Ising model on the hyperoctagon lattice, with J₁, J₂, J₄ and J₄′

The infinite hyperoctagon lattice has sites (1,0,−1), (0,0,0), (−1,1,0), (0,−1,1), repeated with periods (2,2,2), (2,−2,2) and (−2,2,2), with metric R² = x² + y² + z². Each site has a spin σ = ±1, and H = Σ J σᵢσⱼ, counting each pair once, with couplings labelled by symmetry class.

class | R² | example | pairs per site
1 | 2 | (0,0,0) to (−1,1,0) | 3/2
2 | 6 | (2,1,−1) to (0,0,0) | 3
4 | 12 | (0,0,0) to (−2,2,2) | 3
4′ | 12 | (0,0,0) to (2,2,2) | 1

Bound the ground-state energy per site, E₀, for (J₁, J₂, J₄, J₄′) = (3, 2, −1, 3), (−2, 2, 1, 1), (3, 1, −1, −2) and (12, 4, 1, −1).

With spatial averages C = ⟨σᵢσⱼ⟩, the energy per site is E = (3/2)J₁C₁ + 3J₂C₂ + 3J₄C₄ + J₄′C₄′. An inequality that holds in every state of a small cluster can be averaged over all the cluster's symmetry images. That makes it a linear constraint on these moments in any configuration, periodic or not. Below, a, b, c, … are the values on a cluster's sites, in order, and brackets give the classes of their pairs. Each step adds a constraint that the last optimum violates, and minimizes E again. The steps were picked from a wider search, with the final certificate known.

For (3, 2, −1, 3), E = (9/2)C₁ + 6C₂ − 3C₄ + 3C₄′. Term by term, E ≥ −33/2 at the moments (C₁, C₂, C₄, C₄′) = (−1, −1, 1, −1).
On the triangle a (1,0,−1), b (0,0,0), c (−1,1,0) [ab, bc in class 1; ac in 2], ⟨(a+b+c)²⟩ = 3 + 4C₁ + 2C₂ ≥ 1, as the sum is odd, so L₁ = 1 + 2C₁ + C₂ ≥ 0. It was −2 at the last optimum; now linear programming gives E ≥ −12 at (0, −1, 1, −1).
On the equilateral triangle a (1,0,−1), b (−1,1,0), c (0,−1,1) [all pairs in class 2], (a+b+c)² ≥ 1 gives L₂ = 1 + 3C₂ ≥ 0. It was −2; now E ≥ −19/2 at (−1/3, −1/3, 1, −1).
On the tetrahedron a (2,2,2), b (4,0,0), c (2,−2,2), d (0,0,0) [ab, bc, cd in 4; da in 4′], one of a = b, b = c, c = d, d ≠ a must fail. Their failure rates obey 3(1 − C₄)/2 + (1 + C₄′)/2 ≥ 1, or L₃ = 2 − 3C₄ + C₄′ ≥ 0. It was −2; now E ≥ −15/2 at (−1/3, −1/3, 1/3, −1).
The certificate is E + 15/2 = (9/4)L₁ + (5/4)L₂ + L₃ + 2(1 + C₄′), in which no term is negative. From above, a search of periodic cells suggests σ = −1 only at (1,3,−2), (0,0,0), (3,1,0), (3,2,1), (0,3,1), (−2,2,2), (1,0,3), (2,1,3), with periods (0,4,0), (4,0,4), (4,0,−4) (16-site cell). Per cell 16 of 24, 32 of 48, 16 of 48 and 16 of 16 pairs are antiparallel, which matches the optimum, so E₀ = −15/2.
Relative to the ordering energy (a uniformly random configuration’s energy minus this one’s), 15/2, the gap went 120%, 60%, 27%, 0, and dropping one constraint reopens it to 40% (L₁), 33% (L₂) or 27% (L₃). For general couplings the multipliers are 3J₁/4 on L₁, (4J₂ − J₁)/4 on L₂, −J₄ on L₃ and J₄ + J₄′ on (1 + C₄′). Varying J₄′ alone, the proof holds for J₄′ ≥ 1. Below 1 the structure is beaten by σ = −1 only where x ≡ 0 mod 2 (4-site cell), with moments (−1/3, −1/3, 1, 1).

For (−2, 2, 1, 1), E = −3C₁ + 6C₂ + 3C₄ + C₄′. With L₁ to L₃, E ≥ −9 at (1, −1/3, −1, −1).
On (0,0,0), (−1,1,0), (1,−1,2) [ab in 1; ac in 2; bc in 4], (b+c−a)² ≥ 1 gives L₄ = 1 − C₁ − C₂ + C₄ ≥ 0. It was −2/3; now E ≥ −7 at (1, −1/3, −1/3, −1).
The certificate is E + 7 = 3L₂ + 3L₄ + (1 + C₄′). Take σ = −1 only where y ≡ 0, 1 mod 4 (8-site cell). Per cell 4 of 12, 16 of 24, 24 of 24 and 8 of 8 pairs are antiparallel, and the moments are (1/3, −1/3, −1, −1), so E₀ = −7.
Relative to the ordering energy, 7, the gap went 29%, 0, and dropping one constraint reopens it to 86% (L₂) or 29% (L₄). The simpler choice of σ = −1 only where x ≡ 0 mod 2 (4-site cell) has moments (−1/3, −1/3, 1, 1), so the certificate's nonzero terms are L₄ = 8/3 and 1 + C₄′ = 2, and it lies 3·(8/3) + 2 = 10 above the lower bound.

For (3, 1, −1, −2), E = (9/2)C₁ + 3C₂ − 3C₄ − 2C₄′. With L₁ to L₄, E ≥ −15/2 at (−1/3, −1/3, 1, 1).
The certificate is E + 15/2 = (9/4)L₁ + (1/4)L₂ + 3(1 − C₄) + 2(1 − C₄′). Take σ = −1 only where x ≡ 0 mod 2 (4-site cell). Per cell 4 of 6, 8 of 12, 0 of 12 and 0 of 4 pairs are antiparallel, which matches the optimum, so E₀ = −15/2.
Relative to the ordering energy, 15/2, dropping one constraint reopens the gap to 40% (L₁) or 6.7% (L₂). As C₁ = −1/3 + (1/2)L₁ − (1/6)L₂, any configuration within ε of E₀ has −1/3 − (2/3)ε ≤ C₁ ≤ −1/3 + (2/9)ε.

For (12, 4, 1, −1), E = 18C₁ + 12C₂ + 3C₄ − C₄′. With L₁ to L₄, E ≥ −14 at (−1/3, −1/3, −1, 1).
On the sites of L₄, (a+b+c)² ≥ 1 gives L₅ = 1 + C₁ + C₂ + C₄ ≥ 0. It was −2/3; now E ≥ −12 at (−1/3, −1/3, −1/3, 1).
On a (1,0,−1), b (2,1,−1), c (0,0,0), d (−1,1,0), e (0,−1,1), f (−1,2,1), g (1,−1,2), k (2,2,2) [ab, ac, cd, ce, df, eg in 1; ad, ae, bc, cf, cg, de in 2; ag, bd, bk, ef, fk, gk in a further class 3, with R² = 10; af, be, dg in 4; ck in 4′; ak, bf, bg, dk, ek, fg in a further class 5, with R² = 14], ⟨(a+b+2c+d+e+f+g−k)²⟩ = 11 + 18C₁ + 18C₂ + 6C₄ − 4C₄′ ≥ 1, so L₆ = 5 + 9C₁ + 9C₂ + 3C₄ − 2C₄′ ≥ 0. It was −4; now E ≥ −10 at (−1, 1, −1, 1).
On the tetrahedron a (2,2,2), b (0,0,0), c (2,−2,2), d (4,0,0) [bc, cd, da in 4; ab in 4′], one of a = b, b ≠ c, c ≠ d, d ≠ a must fail. Their failure rates obey (1 − C₄′)/2 + 3(1 + C₄)/2 ≥ 1, or L₇ = 2 + 3C₄ − C₄′ ≥ 0. It was −2, but (−2/3, 1/3, −2/3, 0) still reaches −10.
On a (1,0,−1), b (2,1,−1), c (0,0,0), d (4,0,0), e (−1,1,0), f (3,1,0), g (0,−1,1), k (3,2,1), l (2,−2,2), m (1,−1,2), o (2,2,2), p (1,3,2), r (1,0,3), s (2,1,3), add these lines, whose means follow the arrows:
  7(cg + fk + gm + ko) + 2(ab + ac + bf + ce + df + lm + mr + op + os + rs) → 48C₁
  6(cm + fo) + 2(af + ag + bc + bk + dk + eg + gl + gr + kp + ks + ms + or) → 36C₂
  2(ak + bg + cl + dl + do + em + ep + fp + gs + kr) → 20C₄
  −2(co + fm) → −4C₄′
  am + bo + cr + fs − 2(cf + mo) → 0, in class 3
  ao + bm + cs + fr − (ck + fg + go + km) → 0, in class 5
Over 2¹⁴ states the least sum is −28, so L₈ = 7 + 12C₁ + 9C₂ + 5C₄ − C₄′ ≥ 0. It was −4/3; now E ≥ −68/7 at (−1/3, −1/3, −1/7, −5/7).
On a cluster of 18 sites, optimized weights (not listed), checked on all 2¹⁸ states, give L₉ = 56 + 99C₁ + 72C₂ + 30C₄ − C₄′ ≥ 0. It was −32/7; now E ≥ −316/33 at (−49/99, −1/99, −7/33, −1/11).
The certificate is E + 316/33 = (51/11)L₁ + (13/33)L₆ + (2/11)L₈ + (1/33)L₉. Take σ = −1 only at (1,4,−1), (0,0,0), (3,1,0), (0,−1,1), (−1,2,1), (0,3,1), (2,2,2), (1,0,3), (−2,1,3), (0,0,4), (3,1,4), (0,4,4), with periods (4,4,0), (4,−4,0), (2,2,6) (24-site cell). Per cell 28 of 36, 32 of 72, 42 of 72 and 10 of 24 pairs are antiparallel, and the moments are (−5/9, 1/9, −1/6, 1/6), so −316/33 ≤ E₀ ≤ −28/3. The gap, (13/33)·(1/6) + (2/11)·(1/3) + (1/33)·(23/6) = 8/33, comes from L₆ = 1/6, L₈ = 1/3 and L₉ = 23/6. The search did not close it.
Relative to the ordering energy, 28/3, the gap went 50%, 29%, 7.1%, 7.1%, 4.1%, 2.6%, and dropping one constraint widens it to 37% (L₁), 11% (L₆), 4.1% (L₈) or 4.1% (L₉). The simpler choice of σ = −1 only at (−4,0,0), (0,0,0), (3,1,0), (0,−1,1), (−1,2,1), (0,0,4), with periods (2,2,2), (4,0,−4), (0,4,−4) (12-site cell) has moments (−1/3, −1/3, 1/3, 0), so the certificate's nonzero terms are L₈ = 5/3 and L₉ = 9, and it lies (2/11)·(5/3) + (1/33)·9 = 19/33 above the lower bound.

The searches whose results were kept took 2 s.